Comparing ten minima of two electrons on three charges 5/4

Two electrons move in the continuum around fixed charges 5/4, 5/4 and 5/4. In atomic units Ĥ has their kinetic energy and all Coulomb energies, including C/R among the centres. E(R) is the lowest level of the symmetry named:
(a) X(1), X(2) and X(3) lie on a line in that order, with spacing R: ¹Σg⁺ (totally symmetric) of D∞h
(b) X(1), X(2) and X(3) lie on a line in that order, with spacings R and 3R/2: ¹Σ⁺ (totally symmetric) of C∞v
(c) X(1), X(2) and X(3) lie on a line in that order, with spacings R and 2R: ¹Σ⁺ (totally symmetric) of C∞v
(d) X(1) and X(3) are each a distance R from X(2), at an angle of 30°: ¹A₁ of C2v
(e) X(1) and X(3) are each a distance R from X(2), at an angle of 45°: ¹A₁ of C2v
(f) X(1) and X(3) are each a distance R from X(2), at an angle of 75°: ¹A₁ of C2v
(g) X(1) and X(3) are each a distance R from X(2), at an angle of 90°: ¹A₁ of C2v
(h) X(1) and X(3) are each a distance R from X(2), at an angle of 120°: ¹A₁ of C2v
(i) X(1) and X(3) are each a distance R from X(2), at an angle of 150°: ¹A₁ of C2v
(j) X(1), X(2) and X(3) form an equilateral triangle of side R: ¹A₁′ of D3h
How do their minima over R compare?

Bounds are rounded outwards (lower ones down, upper ones up). Differences between minima and their percentages come from the printed bounds.

At sizes chosen from an uncertified scan of each curve, correlated Gaussians give upper bounds. Lower bounds come from Bazley's projection of the repulsion, or from Temple's inequality weighted by the inverse kinetic energy, with Bazley's bound on the next level of the same symmetry. Near each minimum:

curve | C | enclosures of E at sizes R
(a) | 2·(25/16)/1 + (25/16)/2 = 3.90625 | [−1.61548719, −1.61548365] at 1.687, [−1.61549559, −1.61549228] at 1.69, [−1.61548768, −1.61548464] at 1.705
(b) | (25/16)/1 + (25/16)/1.5 + (25/16)/2.5 ≈ 3.229 | [−1.6059758, −1.6059195] at 1.455, [−1.6060766, −1.6060175] at 1.47, [−1.6059799, −1.6059190] at 1.498
(c) | (25/16)/1 + (25/16)/2 + (25/16)/3 ≈ 2.865 | [−1.6016087, −1.6015388] at 1.427, [−1.6017138, −1.6016501] at 1.45, [−1.6016162, −1.6015350] at 1.473
(d) | (25/16)/0.5176 + 2·(25/16)/1 ≈ 6.144 | [−1.6194511, −1.6194358] at 2.675, [−1.6194846, −1.6194689] at 2.7, [−1.6194540, −1.6194393] at 2.717
(e) | (25/16)/0.765 + 2·(25/16)/1 ≈ 5.167 | [−1.65441338, −1.65440435] at 1.987, [−1.65443214, −1.65442243] at 2, [−1.65441561, −1.65440609] at 2.008
(f) | 2·(25/16)/1 + (25/16)/1.218 ≈ 4.408 | [−1.65903011, −1.65902243] at 1.675, [−1.65904821, −1.65904051] at 1.68, [−1.65903520, −1.65902810] at 1.694
(g) | 2·(25/16)/1 + (25/16)/1.414 ≈ 4.230 | [−1.64868876, −1.64868123] at 1.65, [−1.64870188, −1.64869396] at 1.66, [−1.64868695, −1.64867943] at 1.666
(h) | 2·(25/16)/1 + (25/16)/1.732 ≈ 4.027 | [−1.62973302, −1.62972656] at 1.656, [−1.62974414, −1.62973797] at 1.67, [−1.62973301, −1.62972622] at 1.674
(i) | 2·(25/16)/1 + (25/16)/1.932 ≈ 3.934 | [−1.61887172, −1.61886603] at 1.679, [−1.61888173, −1.61887631] at 1.69, [−1.61887093, −1.61886567] at 1.695
(j) | 3·(25/16)/1 = 4.6875 | [−1.66447640, −1.66447428] at 1.766, [−1.66448006, −1.66447799] at 1.77, [−1.66447732, −1.66447464] at 1.774

Scaling lengths by R turns R²Ĥ into a kinetic energy plus R times a fixed potential, so R²E is concave and lies above its chords. The chords through those sizes bound the minimum, and chords through further ones, which are not listed, show that E is higher in the rest of the range given. Where that range is open at one end or both, bounds without the electrons' repulsion cover what remains. A minimum over less than all R may be only local.

curve | sizes solved | range | R at the minimum | minimum | above (j)
(a) | 19 | R ≤ 9.5 | 1.687 to 1.705 | [−1.6155233, −1.61549228] | [0.04895469, 0.04898882] (±0.035%)
(b) | 17 | R ≤ 7 | 1.455 to 1.498 | [−1.606175, −1.6060175] | [0.05830299, 0.0584636] (±0.14%)
(c) | 16 | R ≤ 6 | 1.427 to 1.473 | [−1.601771, −1.6016501] | [0.06270699, 0.0628310] (±0.099%)
(d) | 24 | all R | 2.675 to 2.717 | [−1.619505, −1.6194689] | [0.04497299, 0.0450122] (±0.044%)
(e) | 17 | all R | 1.987 to 2.008 | [−1.6544417, −1.65442243] | [0.01003629, 0.01005867] (±0.11%)
(f) | 17 | R ≤ 9 | 1.675 to 1.694 | [−1.6590707, −1.65904051] | [0.00540729, 0.00544059] (±0.31%)
(g) | 15 | R ≤ 8 | 1.65 to 1.666 | [−1.6487112, −1.64869396] | [0.01576679, 0.01578714] (±0.064%)
(h) | 17 | R ≤ 7 | 1.656 to 1.674 | [−1.6297678, −1.62973797] | [0.03471019, 0.03474313] (±0.047%)
(i) | 20 | R ≤ 9.5 | 1.679 to 1.695 | [−1.6188944, −1.61887631] | [0.04558359, 0.04560479] (±0.023%)
(j) | 19 | R ≤ 11 | 1.766 to 1.774 | [−1.6644811, −1.66447799] | —

The minima are ordered (j) < (f) < (e) < (g) < (h) < (d) < (i) < (a) < (b) < (c). At R = 1.77, (j) is at least 0.00540729 below each of the others anywhere in its range. Nothing is proved about other shapes.